Ground-state bootstrap of three planar rotors with gear-like coupling

The angles φⱼ have period 2π, and nⱼ = −i ∂/∂φⱼ has no cut-off. H = n₁² + n₂² + n₃² + V, with
  V = −4 cos(φ₁ + φ₃) − 4 cos(φ₂ + φ₃) − 4 cos(2φ₁ + φ₂) − cos 3φ₂ − 6 cos 3φ₃.
Bound the ground energy E₀ on both sides.

Bounds are rounded outwards (lower ones down, upper ones up). Gaps and growth factors come from the printed numbers.

The ground state is invariant under (φ₁, φ₂, φ₃) → (−φ₁, −φ₂, −φ₃). For an angle θ, write i[H, θ] = 2κm with [θ, m] = i, and V′ = i[m, V]. The stationarity of m sin tθ is the recursion 2κt⟨m cos tθ m⟩ = ⟨V′ sin tθ⟩ − ½κt³⟨cos tθ⟩. For instance, at t = 1:
  θ = 2φ₁ + φ₂: κ = 5, m = 0.4n₁ + 0.2n₂, V′ = 1.6 sin(φ₁ + φ₃) + 0.8 sin(φ₂ + φ₃) + 4 sin(2φ₁ + φ₂) + 0.6 sin 3φ₂
    ⟨m cos θ m⟩ = 0.2 − 0.25⟨cos(2φ₁ + φ₂)⟩ + 0.04⟨cos(2φ₁ − φ₃)⟩ + 0.08⟨cos(φ₁ + φ₂ − φ₃)⟩ + 0.03⟨cos(2φ₁ − 2φ₂)⟩ − 0.08⟨cos(3φ₁ + φ₂ + φ₃)⟩ − 0.04⟨cos(2φ₁ + 2φ₂ + φ₃)⟩ − 0.2⟨cos(4φ₁ + 2φ₂)⟩ − 0.03⟨cos(2φ₁ + 4φ₂)⟩
  θ = φ₁ + φ₃: κ = 2, m = 0.5n₁ + 0.5n₃, V′ = 4 sin(φ₁ + φ₃) + 2 sin(φ₂ + φ₃) + 4 sin(2φ₁ + φ₂) + 9 sin 3φ₃
    ⟨m cos θ m⟩ = 0.5 − 0.25⟨cos(φ₁ + φ₃)⟩ + 0.25⟨cos(φ₁ − φ₂)⟩ + 0.5⟨cos(φ₁ + φ₂ − φ₃)⟩ + 1.125⟨cos(φ₁ − 2φ₃)⟩ − 0.5⟨cos(2φ₁ + 2φ₃)⟩ − 0.25⟨cos(φ₁ + φ₂ + 2φ₃)⟩ − 0.5⟨cos(3φ₁ + φ₂ + φ₃)⟩ − 1.125⟨cos(φ₁ + 4φ₃)⟩

For a real periodic F, H is the local energy ε = (H exp F)/exp F plus a positive form in the operators ∂ⱼ − ∂ⱼF. Take
  F = 0.4 cos(φ₁ + φ₃) + 0.2 cos(φ₂ + φ₃) + 0.4 cos(2φ₁ + φ₂) + 0.1 cos 3φ₂ + 0.4 cos 3φ₃
  ∂₁F = −0.4 sin(φ₁ + φ₃) − 0.8 sin(2φ₁ + φ₂)
  ∂₂F = −0.2 sin(φ₂ + φ₃) − 0.4 sin(2φ₁ + φ₂) − 0.3 sin 3φ₂
  ∂₃F = −0.4 sin(φ₁ + φ₃) − 0.2 sin(φ₂ + φ₃) − 1.2 sin 3φ₃
  ε = −1.365 − 3.2 cos(φ₁ + φ₃) − 0.08 cos(φ₁ − φ₂) − 3.6 cos(φ₂ + φ₃) − 2 cos(2φ₁ + φ₂) − 0.08 cos(2φ₁ − φ₃) − 0.32 cos(φ₁ + φ₂ − φ₃) − 0.48 cos(φ₁ − 2φ₃) − 0.1 cos 3φ₂ − 0.06 cos(2φ₂ − φ₃) − 0.24 cos(φ₂ − 2φ₃) − 2.4 cos 3φ₃ + 0.16 cos(2φ₁ + 2φ₃) − 0.12 cos(2φ₁ − 2φ₂) + 0.08 cos(φ₁ + φ₂ + 2φ₃) + 0.04 cos(2φ₂ + 2φ₃) + 0.32 cos(3φ₁ + φ₂ + φ₃) + 0.08 cos(2φ₁ + 2φ₂ + φ₃) + 0.48 cos(φ₁ + 4φ₃) + 0.06 cos(4φ₂ + φ₃) + 0.24 cos(φ₂ + 4φ₃) + 0.4 cos(4φ₁ + 2φ₂) + 0.12 cos(2φ₁ + 4φ₂) + 0.045 cos 6φ₂ + 0.72 cos 6φ₃
A sum of squares proves ε ≥ −11.5, so E₀ ≥ −11.5.

At level L, an operator O combines products of up to L of V's exponentials, and of up to L − 1 with one nⱼ. Every state has ⟨O†O⟩ ≥ 0, and the ground state is stationary and has ⟨O†[H, O]⟩ ≥ 0 too. The least and greatest ⟨H⟩ that they allow bound E₀, by exactly checked semidefinite duals. The gap is from the lower bound to the best trial energy, relative to the energy gained from V, −E₀ ≈ 8.82.

L | operators | lower, from ⟨O†O⟩ alone | lower | upper | gap | seconds
1 | 14 | −10.42 | −9.95 | none | 0.13 | 0.1
2 | 94 | −8.864 | −8.842 | −0.50 | 0.0025 | 59

Trial states give E₀ ≤ −8.64 (a product state) and E₀ ≤ −8.820 (all |nⱼ| ≤ 13). With constraints left out at level 2:

restriction | lower | distance from the best trial energy grows by
no product of two exponentials | −8.97 | ×6.8
no new operator uses 2φ₁ + φ₂ | −8.900 | ×3.6
no new operator uses φ₁ + φ₃ | −8.902 | ×3.7

The constraints bound other means too. The last two columns are uncertified.

mean of | certified at level 2, with ⟨H⟩ ≤ the trial energy | an optimum of ⟨O†O⟩ ≥ 0 at level 1 | product state
cos(2φ₁ + φ₂) | [0.634, 0.650] | 0.67 | 0.60
cos(φ₁ + φ₃) | [0.841, 0.856] | 0.84 | 0.85

Second-order perturbation theory gives −11.66, which is provably too low. The harmonic approximation min V + ½Σω, with min V ≈ −19 and ω ≈ 4.55, 7.18, 11.21, gives −7.53, which is provably too high.